Three strictly correlated electrons in a nanocrystal of 11 cubes

In continuous space, the density ρ is constant on unit cubes, listed with their lowest corners: A (0,1,0) 0.15, B (1,1,0) 0.15, C (1,0,1) 0.2, D (0,1,1) 0.5, E (1,1,1) 0.5, F (0,2,1) 0.25, G (0,0,2) 0.15, H (0,1,2) 0.35, J (1,1,2) 0.35, K (0,2,2) 0.2, L (1,2,2) 0.2. Pairs at distance d repel with w = 1/d. V is the least mean repulsion of any plan, a joint distribution of the 3 positions with density ρ.

Bounds on V are rounded outwards (lower ones down, upper ones up). Gaps come from the printed numbers.

With ∫rρ = (2.9, 4.8, 5.45) and ∫r²ρ = 24.100, the mean d² of a pair is at most (24.100 − 61.153/3) ≈ 3.716, which would need a fixed centre of mass. As w is falling and convex in d², V ≥ 1.556.

A plan on cell centres becomes a continuous one, with the same distances, when all particles slide together across their cells. This one gives V ≤ 1.939:
probability | cells | d² | repulsion, rounded
0.15 | AEH | 2, 4, 2 | 0.707 + 0.500 + 0.707 = 1.914
0.15 | BDJ | 2, 4, 2 | 0.707 + 0.500 + 0.707 = 1.914
0.05 | CDJ | 2, 2, 2 | 0.707 + 0.707 + 0.707 = 2.121
0.15 | CDL | 2, 5, 3 | 0.707 + 0.447 + 0.577 = 1.731
0.15 | DJK | 2, 2, 2 | 0.707 + 0.707 + 0.707 = 2.121
0.1 | EFG | 2, 3, 5 | 0.707 + 0.577 + 0.447 = 1.731
0.15 | EFH | 2, 2, 2 | 0.707 + 0.707 + 0.707 = 2.121
0.05 | EGK | 3, 3, 4 | 0.577 + 0.577 + 0.500 = 1.654
0.05 | EHL | 2, 2, 2 | 0.707 + 0.707 + 0.707 = 2.121

For a lower bound, take any plan and round each coordinate up or down at random, independently and without bias, to a mesh of spacing h. That adds a variance of h²/6 on average, so if w″ ≤ κ the repulsion rises by at most κh²/6 for each pair and axis, or 3κh²/2 in all. Lowering 1/d to (3c² − d²)/(2c³) for d < c makes κ = 2/c³. Whatever the plan, each cell's weight goes equally to its corners, giving node occupations m. So for any potential u on the nodes, the rounded plan costs at least the mesh bound, Σmu + min(repulsion − Σu), minimized over all their configurations. For h = 1 and c = 2.1, with an optimal u rounded:
y = 1, z = 0, x = 0, 1, 2: m = 0.01875, 0.0375, 0.01875; u = 0.024, 0.09, 0.023
y = 2, z = 0, x = 0, 1, 2: m = 0.01875, 0.0375, 0.01875; u = 0.03, 0.111, 0.023
y = 0, z = 1, x = 1, 2: m = 0.025, 0.025; u = 0.102, 0.024
y = 1, z = 1, x = 0, 1, 2: m = 0.08125, 0.1875, 0.10625; u = 0.252, 0.372, 0.239
y = 2, z = 1, x = 0, 1, 2: m = 0.1125, 0.19375, 0.08125; u = 0.264, 0.393, 0.252
y = 3, z = 1, x = 0, 1: m = 0.03125, 0.03125; u = 0.066, 0.144
y = 0, z = 2, x = 0, 1, 2: m = 0.01875, 0.04375, 0.025; u = 0.102, 0.18, 0.095
y = 1, z = 2, x = 0, 1, 2: m = 0.125, 0.25625, 0.13125; u = 0.336, 0.477, 0.324
y = 2, z = 2, x = 0, 1, 2: m = 0.1625, 0.29375, 0.13125; u = 0.357, 0.498, 0.345
y = 3, z = 2, x = 0, 1, 2: m = 0.05625, 0.08125, 0.025; u = 0.144, 0.216, 0.132
y = 0, z = 3, x = 0, 1: m = 0.01875, 0.01875; u = 0, 0.059
y = 1, z = 3, x = 0, 1, 2: m = 0.0625, 0.10625, 0.04375; u = 0.174, 0.288, 0.162
y = 2, z = 3, x = 0, 1, 2: m = 0.06875, 0.1375, 0.06875; u = 0.18, 0.288, 0.168
y = 3, z = 3, x = 0, 1, 2: m = 0.025, 0.05, 0.025; u = 0.042, 0.101, 0.042
Rounded down, Σmu is 0.8788 and the minimum is 0.5106, with particles at (1, 2, 0), (0, 1, 2) and (2, 2, 2).

Finer meshes, with upper bounds from sliding plans across cells of side h (the best of which stands for V in gap/V), give
h | nodes | c | mesh bound | 3κh²/2, rounded up | V ≥ | V ≤ | gap/V | time
1 | 39 | 2.1 | 1.389 | 0.324 | 1.065 | 1.939 | 51% | 0.03 s
1/2 | 181 | 1.8 | 1.566 | 0.129 | 1.437 | 1.732 | 17% | 0.7 s
1/3 | 493 | 1.7 | 1.611 | 0.068 | 1.543 | 1.700 | 9.2% | 11 s
None of these lower bounds beats the first one, from the moments.

Averages over the finest plan (uncertified):
one electron in | the others' centre | nearest neighbour
A, around (0.5, 1.5, 0.5) | (1.0, 1.6, 2.2) | 1.8
B, around (1.5, 1.5, 0.5) | (0.8, 1.6, 2.2) | 1.8
C, around (1.5, 0.5, 1.5) | (0.8, 2.0, 1.9) | 1.7
D, around (0.5, 1.5, 1.5) | (1.3, 1.7, 2.0) | 1.5
E, around (1.5, 1.5, 1.5) | (0.6, 1.7, 2.0) | 1.5
F, around (0.5, 2.5, 1.5) | (1.2, 1.2, 1.9) | 1.7
G, around (0.5, 0.5, 2.5) | (1.1, 1.9, 1.6) | 1.7
H, around (0.5, 1.5, 2.5) | (1.2, 1.6, 1.4) | 1.6
J, around (1.5, 1.5, 2.5) | (0.7, 1.7, 1.5) | 1.6
K, around (0.5, 2.5, 2.5) | (1.1, 1.3, 1.5) | 1.7
L, around (1.5, 2.5, 2.5) | (0.8, 1.2, 1.6) | 1.7